Densest packings on the rock-salt lattice that avoid given separations

The infinite rock-salt lattice consists of the integer points (x, y, z), of type A where x + y + z is even and B where it is odd, with metric R² = x² + y² + z². Each site has an occupation n = 0 or 1. Pairs fall into symmetry classes, and no two particles may form a pair of an excluded class.

class | R² | example | pairs per site
1 | 1 | (0,0,0) to (1,0,0), A–B | 3
2 | 2 | (0,0,0) to (1,1,0), A–A | 3
2′ | 2 | (1,0,0) to (0,1,0), B–B | 3
3 | 3 | (0,0,0) to (1,1,1), A–B | 4
4 | 4 | (0,0,0) to (2,0,0), A–A | 3/2
4′ | 4 | (−1,0,0) to (1,0,0), B–B | 3/2
5 | 5 | (0,0,0) to (2,1,0), A–B | 12
6 | 6 | (0,0,0) to (2,1,1), A–A | 6

Bound the greatest density θ of this hard-core gas, over all configurations, when the excluded classes are {1, 2, 2′, 3, 4}, {1, 2, 2′, 3, 4, 4′}, {1, 2, 2′, 3, 4, 4′, 5} or {1, 2, 2′, 3, 4, 4′, 5, 6}.

An inequality that holds in every state of a small cluster can be averaged over all the cluster's symmetry images. That makes it a linear constraint on θ = ⟨n⟩ in any configuration, periodic or not. Below, a, b, c, … are the values on a cluster's sites, in order, and brackets give the classes of their pairs. In terms of the densities on each type of site, θ = (θ_A + θ_B)/2.

Excluding {1, 2, 2′, 3, 4}.
On the pair a (0,0,0), b (1,1,0) [types AA; excluded], ⟨(1−a)(1−b)⟩ = 1 − 2θ_A ≥ 0. Hence θ ≤ 3/4.
On (1,0,0), (0,1,0) [types BB; excluded], ⟨(1−a)(1−b)⟩ = 1 − 2θ_B ≥ 0. With the constraints so far, θ ≤ 1/2.
On the cube a (0,0,0), b (1,0,0), c (0,1,0), d (1,1,0), e (0,0,1), f (1,0,1), g (0,1,1), k (1,1,1) [types ABBABAAB; all pairs excluded], only one particle fits, so 1 − 4θ_A − 4θ_B ≥ 0. With the constraints so far, θ ≤ 1/8.
With particles only at (1,0,0), with periods (2,0,0), (0,2,0), (0,0,2) (8-site cell, space group Pm-3m), θ = 1/8 is attained.

Excluding {1, 2, 2′, 3, 4, 4′}.
On a (0,0,−1), b (1,0,−1), c (0,−1,0), d (1,−1,0), e (−1,0,0), f (0,0,0), g (1,0,0), k (0,1,0), l (1,1,0), m (0,0,1), o (1,0,1) [types BABABABBABA], add these lines, whose means follow the arrows:
  −(b + d + f + l + o) → −5θ_A
  e − (a + c + g + k + m) → −4θ_B
  ao + bm + cl + dk − (be + de + el + eo) → 0, in a further class 5, with R² = 5
Over 20 allowed states the least sum is −1, so 1 − 5θ_A − 4θ_B ≥ 0. That gains nothing yet.
On a (0,0,−1), b (1,0,−1), c (0,−1,0), d (1,−1,0), e (0,0,0), f (1,0,0), g (2,0,0), k (0,1,0), l (1,1,0), m (0,0,1), o (1,0,1) [types BABAABABABA], add:
  g − (b + d + e + l + o) → −4θ_A
  −(a + c + f + k + m) → −5θ_B
  ao + bm + cl + dk − (ag + cg + gk + gm) → 0, in class 5
Over 20 allowed states the least sum is −1, so 1 − 4θ_A − 5θ_B ≥ 0. With the constraints so far, θ ≤ 1/9.
With particles only at (0,0,0), (0,1,2), with periods (1,1,−2), (1,−2,1), (2,2,2) (18-site cell, space group P312), θ = 1/9 is attained.

Excluding {1, 2, 2′, 3, 4, 4′, 5}.
On a (0,0,−1), b (1,0,−1), c (0,1,−1), d (1,1,−1), e (0,−1,0), f (1,−1,0), g (−1,0,0), k (0,0,0), l (1,0,0), m (2,0,0), o (−1,1,0), p (0,1,0), r (1,1,0), s (2,1,0), t (0,2,0), u (1,2,0), v (0,0,1), w (1,0,1), β (0,1,1), γ (1,1,1) [types BAABBABABAABABABBAAB], add:
  −(b + c + f + m + o + t + w + β) − 2(k + r) → −12θ_A
  −(a + d + e + g + s + u + v + γ) − 2(l + p) → −12θ_B
Over 53 allowed states the least sum is −2, so 1 − 6θ_A − 6θ_B ≥ 0. With the constraints so far, θ ≤ 1/12.
With particles only where 3x + 5y − z ≡ 0 mod 12 (12-site cell, space group C2/m), θ = 1/12 is attained.

Excluding {1, 2, 2′, 3, 4, 4′, 5, 6}. The bound θ ≤ 1/12 still holds.
With particles only where 3x + 5y − z ≡ 1 mod 12 (12-site cell, space group C2/m), θ = 1/12 is attained.

excluded classes | sites in the largest cluster that the bound uses | upper bound | packing's density | gap relative to that density
{1, 2, 2′, 3, 4} | 8 | 1/8 | 1/8 | 0
{1, 2, 2′, 3, 4, 4′} | 11 | 1/9 | 1/9 | 0
{1, 2, 2′, 3, 4, 4′, 5} | 20 | 1/12 | 1/12 | 0
{1, 2, 2′, 3, 4, 4′, 5, 6} | 20 | 1/12 | 1/12 | 0